A spin-1 Coulomb problem with Rashba coupling, in a Zeeman field

In effective atomic units, H = ½p² + 3(S_xp_y − S_yp_x) − 0.25S_z − 1/r, with spin-1 matrices S. Enclose E, the lowest level with J_z = L_z + S_z = −1, in the 2D continuum.

Bounds, including intermediate ones, are rounded outwards (lower ones down, upper ones up), and each ε up to which W ≥ 0 is proved is rounded down. Gaps and percentages come from the printed numbers.

Without the attraction, H₀ has the lowest band ½p² − √((3p_y)² + (3p_x)² + 0.25²). At its minimum the spin makes an angle with the field whose cosine is 1/36, and the energy is E₀ = −3²/2 − 0.25²/18 ≈ −4.50347.

Absorbing the coupling into a matrix gauge field costs at most (9 + 9)/2, so the diamagnetic inequality gives E ≥ −2 − 9 − 0.25 = −11.25. Giving 0.195p² to the attraction puts its lowest level in this sector, n = 1/2, at −2/0.39. Then the band of H₀ − 0.195p² starts at −3²/1.22 − 0.61·0.25²/18 ≥ −7.380. Together, E ≥ −12.509. From above, the trial function e^(−λr) with n, m, spin = 1/2, 0, −1 has ⟨H⟩ = 0.5λ² − 2λ + 0.25, and λ = 2 gives E ≤ −1.75.

To prove E ≥ ε, show that H − ε has no negative eigenvalue. For a share t of the kinetic energy, write H − ε = [t(p² + λ²)/2 − 1/r] + W. The bracket is diagonal in the Sturmians, which are Coulomb functions with the common exponent λ and ⟨1/r⟩ = 1. Its entries are tλn − 1, with n = radial nodes + |m| + ½, so only the first few are negative. If W ≥ 0, then W ≥ WP(PWP)⁻¹PW for any projector P (Aronszajn), and with P on a few Sturmians that leaves a finite matrix. For one function φ, with w = ⟨s, Wφ⟩ on each Sturmian s, the determinant changes sign, so that one negative eigenvalue is lifted, if ⟨φ, Wφ⟩ + Σw²/(tλn − 1) < 0. Sturmians left out of a table have w = 0.

Take t = 0.27, λ = 4 and ε = −8.5. Then the band of H₀ − 0.135p² starts at −3²/1.46 − 0.73·0.25²/18 ≥ −6.16692. That is at least ε + tλ²/2 = −6.34, so W ≥ 0. For the single Sturmian φ with n, m, spin = 1/2, 0, −1,
  Wφ = [1.46/r + 0.5 + 3(S_xp_y − S_yp_x) − 0.25S_z]φ.
The table has each operator's element between s and φ at λ = 1. By scaling, w is their sum with the weights 0.5/4 = 0.125, 3 and −0.25/4 = −0.0625, plus 1.46 for s = φ.
s (n, m, spin) | overlap | S_xp_y − S_yp_x | S_z | w | tλn − 1 | w²/(tλn − 1)
1/2, 0, −1 | 1/2 | 0 | −1/2 | 1.554 | −0.46 | −5.250
3/2, 0, −1 | −1/2 | 0 | 1/2 | −0.09375 | 0.62 | 0.014
3/2, −1, 0 | 0 | −1/2 | 0 | −1.500 | 0.62 | 3.629
The last column and ⟨φ, Wφ⟩ = 1.554 add up to −0.053 < 0. That lifts the bracket's only negative entry, so E ≥ −8.5.

A mixture φ = Σ c·s does better, at t = 0.19, λ = 4 and ε = −7.39. Then the band of H₀ − 0.095p² starts at −3²/1.62 − 0.81·0.25²/18 ≥ −5.55837. That covers ε + tλ²/2 = −5.87. With ⟨X⟩ for ⟨s, Xφ⟩ at λ = 4,
  w = ⟨s, Wφ⟩ = 3.24·n·c − 0.61⟨1⟩ + 3⟨S_xp_y − S_yp_x⟩ − 0.25⟨S_z⟩.
s (n, m, spin) | c | ⟨1⟩ | ⟨S_xp_y − S_yp_x⟩ | ⟨S_z⟩ | w | tλn − 1 | w²/(tλn − 1)
1/2, 0, −1 | 15 | 1.8750 | −3.5000 | −1.8750 | 13.125 | −0.62 | −277.85
3/2, 0, −1 | 0 | −1.6250 | 0 | 1.6250 | 0.58500 | 0.14 | 2.4445
3/2, −1, 0 | 7 | 2.62500 | −11.6742 | 0 | −2.6039 | 0.14 | 48.431
5/2, 0, −1 | −1 | −0.62500 | 3.5000 | 0.62500 | 2.6250 | 0.9 | 7.6563
5/2, −1, 0 | 0 | −1.51554 | 0 | 0 | 0.92448 | 0.9 | 0.950
5/2, −2, +1 | 3 | 1.8750 | −8.5732 | 1.8750 | −3.0321 | 0.9 | 10.215
7/2, 0, −1 | 0 | 0.37500 | 0 | −0.37500 | −0.13500 | 1.66 | 0.0110
7/2, −1, 0 | 0 | 0 | 2.72474 | 0 | 8.1742 | 1.66 | 40.252
7/2, −2, +1 | 0 | −0.83853 | 0 | −0.83853 | 0.72114 | 1.66 | 0.313
Here Σ cw = 166.9 and the last column sums to −167.6. Their total is negative, so E ≥ −7.39.

Now P takes all Sturmians with n ≤ N. The upper bound is Rayleigh–Ritz's in the same shells, with its own λ, and both are checked in interval arithmetic.
N | functions | λ | t | lower | upper | gap/binding | seconds, given λ
1/2 | 1 | 4 | 0.27 | −8.5 | −1.7 | 2.7 | 0.009
3/2 | 3 | 4 | 0.22 | −7.54 | −4.9 | 1.0 | 0.009
5/2 | 6 | 4 | 0.197 | −7.20 | −6.77 | 0.17 | 0.01
9/2 | 12 | 4 | 0.189 | −7.066 | −7.029 | 0.015 | 0.01
13/2 | 18 | 4 | 0.188 | −7.0537 | −7.0506 | 0.0012 | 0.01
19/2 | 27 | 4 | 0.188 | −7.052575 | −7.052513 | 2.4e-5 | 0.01
27/2 | 39 | 4 | 0.188 | −7.05255324 | −7.05255293 | 1.2e-7 | 0.01
With E₀ = −1297/288, the binding energy obeys 2.54908070 ≤ E₀ − E ≤ 2.54908102, and relative gaps use its lower end. The earlier lower bounds fall short of the best upper one by 165% (diamagnetic inequality), 214% (shared kinetic energy), 57% (one-function projection) and 13% (mixture).

Perturbation theory from −2 adds 0.25 at first order, and −4.5 (|m| = 1) at second order. Its total, −6.250, is above the best upper bound by 31% of the binding energy.

At N = 19/2 and λ = 4, a small t leaves more Sturmians with tλn < 1, and a large t makes W ≥ 0 fail sooner:
t | 1/(tλ) | W ≥ 0 is proved up to ε = | lower
0.02 | 12.5 | −4.756 | none found
0.05 | 5.00 | −5.141 | −7.05310
0.1 | 2.50 | −5.804 | −7.05270
0.188 | 1.33 | −7.049 | −7.052575
0.37 | 0.676 | −10.106 | −10.11

The best Ritz function's moments (uncertified), with the first trial's in brackets, are ⟨1/r⟩ ≈ 4.03 (4.00), ⟨r⟩ ≈ 0.462 (0.500), ⟨S_xp_y − S_yp_x⟩ ≈ −3.40 (0) and ⟨S_z⟩ ≈ −0.241 (−1.00). The weights of abs(m) = 0, 1 and 2 are 0.4037, 0.4335 and 0.1628.

Other levels, bounded the same way:
sector | level | lower | upper | level − E ≥ | ≤
J_z = 1 | 1 | −7.1875 | −7.1873 | −0.1350 | −0.1347
J_z = 0 | 1 | −8.1892 | −8.1891 | −1.1367 | −1.1365
J_z = 2 | 1 | −5.5502 | −5.5501 | 1.5023 | 1.5025

The sector's lowest level of H + gS_z is concave in g, and its slope is the mean ⟨S_z⟩. So the chords between lower bounds at ±g and E ≤ −7.05255293 enclose that mean.
g | lower at g | lower at −g | mean ≥ | ≤
0.07 | −7.06969686 | −7.03598332 | −0.2450 | −0.2367
0.007 | −7.05424190 | −7.05087044 | −0.24129 | −0.24035
0.0008 | −7.05274599 | −7.05236068 | −0.2414 | −0.2403